Ground-state bootstrap of a soft mode with three components

On the whole of ℝ³, with ħ = 1, H = ½(p_x² + p_y² + p_z²) + V and
  V = −(x² + y² + z²) + (x² + y² + z²)² + 0.25xyz.
Bound the ground energy E₀ on both sides.

Bounds, including derived ones, are rounded outwards (lower ones down, upper ones up). Widths and growth factors come from the printed numbers, and keep two significant digits.

Expanded, V = x⁴ + 2x²y² + 2x²z² + y⁴ + 2y²z² + z⁴ + 0.25xyz − x² − y² − z². The ground state is invariant under (y, z) → (−y, −z), (x, z) → (−x, −z), (y, z) → (z, y) and (x, y) → (y, x). The partial derivatives of V are
  V_x = 4x³ + 4xy² + 4xz² + 0.25yz − 2x
  V_y = 4x²y + 4y³ + 4yz² + 0.25xz − 2y
  V_z = 4x²z + 4y²z + 4z³ + 0.25xy − 2z
Stationarity, ⟨[H, O]⟩ = 0, gives
  O = xp_x: ⟨p_x²⟩ = 4⟨x⁴⟩ + 4⟨x²y²⟩ + 4⟨x²z²⟩ + 0.25⟨xyz⟩ − 2⟨x²⟩
So E₀ = ⟨ε⟩, with ε = 3x⁴ + 6x²y² + 6x²z² + 3y⁴ + 6y²z² + 3z⁴ + 0.625xyz − 2x² − 2y² − 2z².

Every state has ⟨O†O⟩ ≥ 0, and the ground state also has ⟨O†[H, O]⟩ ≥ 0, as O cannot lower its energy. For O = ∂_x + W, with a polynomial W, these are ⟨P⟩ ≥ 0 and ⟨N⟩ ≥ 0, where
  P = xV_x + W² − W_x, N = ½V_xx − 2WV_x + 0.5|∇W|², and likewise in the other variables.

From below:
  O = ∂_x + 1.5x + 0.1yz: P₁ = 4x⁴ + 4x²y² + 4x²z² + 0.01y²z² + 0.55xyz + 0.25x² − 1.5
  O = ∂_y + 1.5y + 0.1xz: P₂ = 4x²y² + 0.01x²z² + 4y⁴ + 4y²z² + 0.55xyz + 0.25y² − 1.5
  O = ∂_z + 1.5z + 0.1xy: P₃ = 0.01x²y² + 4x²z² + 4y²z² + 4z⁴ + 0.55xyz + 0.25z² − 1.5
  ε − 0.5P₁ − 0.5P₂ − 0.5P₃ = x⁴ + 1.995x²y² + 1.995x²z² + y⁴ + 1.995y²z² + z⁴ − 0.2xyz − 2.125x² − 2.125y² − 2.125z² + 2.25
This equals 1.05 + Σ vᵀGv, where the positive pivots of G's Gaussian elimination show that it is a sum of squares:
  v = (z², y², x², 1), G = [1, 0.9475, 0.9975, −1.0775; 0.9475, 1, 0.9475, −1.0625; 0.9975, 0.9475, 1, −1.0775; −1.0775, −1.0625, −1.0775, 1.2], pivots ≈ 1.0, 0.10, 0.0049, 0.021
  v = (yz, x), G = [0.1, −0.05; −0.05, 0.03], pivots ≈ 0.10, 0.0050
  v = (xy, z), G = [0.1, −0.05; −0.05, 0.03], pivots ≈ 0.10, 0.0050
Hence E₀ ≥ 1.05.

From above:
  O = ∂_x + 2.6x: N₄ = −20.8x⁴ − 20.8x²y² − 20.8x²z² − 1.3xyz + 16.4x² + 2y² + 2z² + 2.38
  O = ∂_y + 2.6y: N₅ = −20.8x²y² − 20.8y⁴ − 20.8y²z² − 1.3xyz + 2x² + 16.4y² + 2z² + 2.38
  O = ∂_z + 2.6z: N₆ = −20.8x²z² − 20.8y²z² − 20.8z⁴ − 1.3xyz + 2x² + 2y² + 16.4z² + 2.38
  −ε − 0.17N₄ − 0.17N₅ − 0.17N₆ = 0.536x⁴ + 1.072x²y² + 1.072x²z² + 0.536y⁴ + 1.072y²z² + 0.536z⁴ + 0.038xyz − 1.468x² − 1.468y² − 1.468z² − 1.2138
This equals −2.27 + 0.02y²z² + 0.02x²z² + Σ vᵀGv:
  v = (z², y², x², 1), G = [0.536, 0.526, 0.526, −0.739; 0.526, 0.536, 0.511, −0.734; 0.526, 0.511, 0.536, −0.734; −0.739, −0.734, −0.734, 1.0562], pivots ≈ 0.54, 0.020, 0.018, 0.027
  v = (xy, z), G = [0.05, 0.019; 0.019, 0.01], pivots ≈ 0.050, 0.0028
Hence E₀ ≤ 2.27.

Give weight 1 to x, y and z and weight 2 to each momentum. Both conditions, for all O up to a total weight, and stationarity, for products of two such O, form a semidefinite program in the moments. Its least and greatest ⟨H⟩ bound E₀, and its duals are checked exactly. The width between the bounds is relative to the zero-point energy, E₀ − min V ≈ 1.88.

constraints | free moments | lower | upper | width | seconds
⟨V⟩ with position moments only | 4 | −0.2677 | none | — | 0.02
weight 2, without ⟨O†[H, O]⟩ ≥ 0 | 4 | 1.12 | none | — | 0.03
weight 2 (13 operators) | 5 | 1.12 | 2.23 | 0.59 | 0.04
weight 3 (32 operators) | 11 | 1.6058 | 1.73 | 0.066 | 0.1
weight 4 (71 operators) | 20 | 1.612543 | 1.6149 | 0.0013 | 0.2
weight 5 (140 operators) | 37 | 1.61255658 | 1.6125581 | 8.1×10⁻⁷ | 0.8
weight 6 (259 operators) | 60 | 1.61255669 | 1.61255670 | 5.3×10⁻⁹ | 4

Trial states give E₀ ≤ 1.636 (Hartree product) and E₀ ≤ 1.61255670 (24 oscillator states a variable). The bootstrap's upper bound passes the first at weight 4.

With constraints left out at weight 4, each bound's distance from the opposite end of the best interval, [1.61255669, 1.61255670], grows by the factor in brackets:

restriction | lower | upper
momenta appear in no product | 1.590 (×1600) | 2.22 (×260)
no product of two momenta | 1.61220 (×26) | 1.6149 (×1.0)
no O above weight 2 mixes variables | 1.552 (×4400) | 1.83 (×93)
⟨O†[H, O]⟩ ≥ 0 only to weight 3, stationarity kept | 1.6058 (×490) | 1.73 (×50)
⟨O†O⟩ only to weight 3 | 1.6076 (×360) | 1.636 (×10)

The same constraints bound other means. The further columns are uncertified.

mean of | certified at weight 4 | a loose optimum at weight 2, without ⟨O†[H, O]⟩ ≥ 0 | Hartree product state
x² | [0.2839, 0.2852] | 0.3436 | 0.28
x²y² | [0.07367, 0.07399] | 0.12 | 0.078
x⁴ | [0.22108, 0.22181] | 0.1180 | 0.21
p_x² | [0.90671, 0.90742] | 0.73 | 0.91

The loose optimum has ⟨x⁴⟩/⟨x²⟩² = 1.00, as if |x| took a single value, while the true ratio is in [2.718, 2.753]. The covariance of x² and y² is in [−0.0077, −0.0066], so they are anticorrelated. O = x − 0.01yz − 0.08x³ − 0.08xy² − 0.08xz² has zero mean, ⟨O[H, O]⟩ ≤ 0.3995 and ⟨O²⟩ ≥ 0.2289, so E₁ − E₀ ≤ 1.746 (diagonalization gives 1.734).